Bottom of the lowest band, from local energies, in a rhombohedral lattice with space group R3̄m

A particle in the infinite continuum has H = −∇² + V, where

V = 0.3 C₁
C₁ = cos(x + z) + cos(y − z) + cos(x − y − z)

The coordinates are the phases bᵢ·r of the conventional cell's reciprocal basis, so ∇² = ∂x² + ∂x∂y + ∂y² + 0.25∂z², with energies in units of ħ²b₁²/2m. Reciprocal vectors G = (h, j, l) have integer entries with j + l − h divisible by 3, and |G|² = h² + hj + j² + 0.25l². Bound the least energy E₀, which is measured from V's mean.

Bounds are rounded outwards (lower ones down, upper ones up). Percentages come from the printed numbers.

Term by term, V ≥ v = −(0.3×3) = −0.9. To improve on E₀ ≥ −0.9, write H = (∇ + ∇S)†·(∇ + ∇S) + ε, with S real and periodic. Here ε = V + ∇²S − |∇S|² is the local energy of exp(−S). The first term is nonnegative and annihilates exp(−S), so min ε ≤ E₀ ≤ max ε (Barta).

Build S from C₁. Each symmetrized wave C below has −∇²C = tC, so its coefficient in ∇Cᵢ·∇Cⱼ is that in CᵢCⱼ times (tᵢ + tⱼ − t)/2.

wave | t | size at most
C₁ | 1.25 | 3
C₂ = cos(x − 2z) + cos(y + 2z) + cos(x − y + 2z) | 2 | 3
C₃ = cos(2x − y) + cos(x − 2y) + cos(x + y) | 3 | 3
C₄ = cos(2x + 2z) + cos(2y − 2z) + cos(2x − 2y − 2z) | 5 | 3

C₁² = 3/2 + C₂ + C₃ + (1/2) C₄, so |∇C₁|² = 15/8 + (1/4) C₂ − (1/4) C₃ − (5/8) C₄

For S = s₁C₁, ε has mean −1.875 s₁², and its terms include C₁ times 0.3 − 1.25 s₁.

The coefficient 0.24 would make ∇²S cancel V. Taking just that, S = 0.24 C₁ gives
ε = −0.108 − 0.0144 C₂ + 0.0144 C₃ + 0.036 C₄.
The waves add up to at most 0.1944 in size, so E₀ ≥ −0.303.

Tuned for the true minimum, S = 0.2 C₁ gives
ε = −0.075 + 0.05 C₁ − 0.01 C₂ + 0.01 C₃ + 0.025 C₄.
Subdivision proves −0.204 ≤ ε ≤ 0.16 everywhere.

Since min ε is concave in S, it can be maximized numerically, and then proved by subdivision. The listed waves join S in order of their terms' sizes in the last ε above. The shortfall is measured from the upper end of −0.1056375 ≤ E₀ ≤ −0.1056374, which Ritz's method and a Schur complement give in 817 fully symmetric functions (the ground state is positive, so it has that symmetry).

waves in S | rounded coefficient of C₁ | E₀ ≥ | relative shortfall | time
C₁ | 0.20 | −0.204 | 93% | 56 ms
+ C₂, C₄ | 0.23 | −0.138 | 31% | 0.1 s
+ C₃ | 0.23 | −0.123 | 16% | 0.3 s
+ 4 more from the previous row's ε | 0.24 | −0.1093 | 3.5% | 3.8 s
+ 8 more from the previous row's ε | 0.24 | −0.10602 | 0.36% | 0.7 s
+ 16 more from the previous row's ε | 0.24 | −0.105671 | 0.032% | 1.2 s

The dual of the first row minimizes the energy over densities subject only to the uncertainty relation ⟨−∇²⟩ ≥ (25/64) ⟨C₁⟩²/⟨15/8 + (1/4) C₂ − (1/4) C₃ − (5/8) C₄⟩. These means are uncertified:

mean of | relaxed density | ground state
C₁ | −1.2 | −0.7
−∇² | 0.15 | 0.10

Second-order perturbation theory gives −0.3²×(3/2)/1.25 ≈ −0.1080, which is provably too low, by about 2.2% of |E₀|.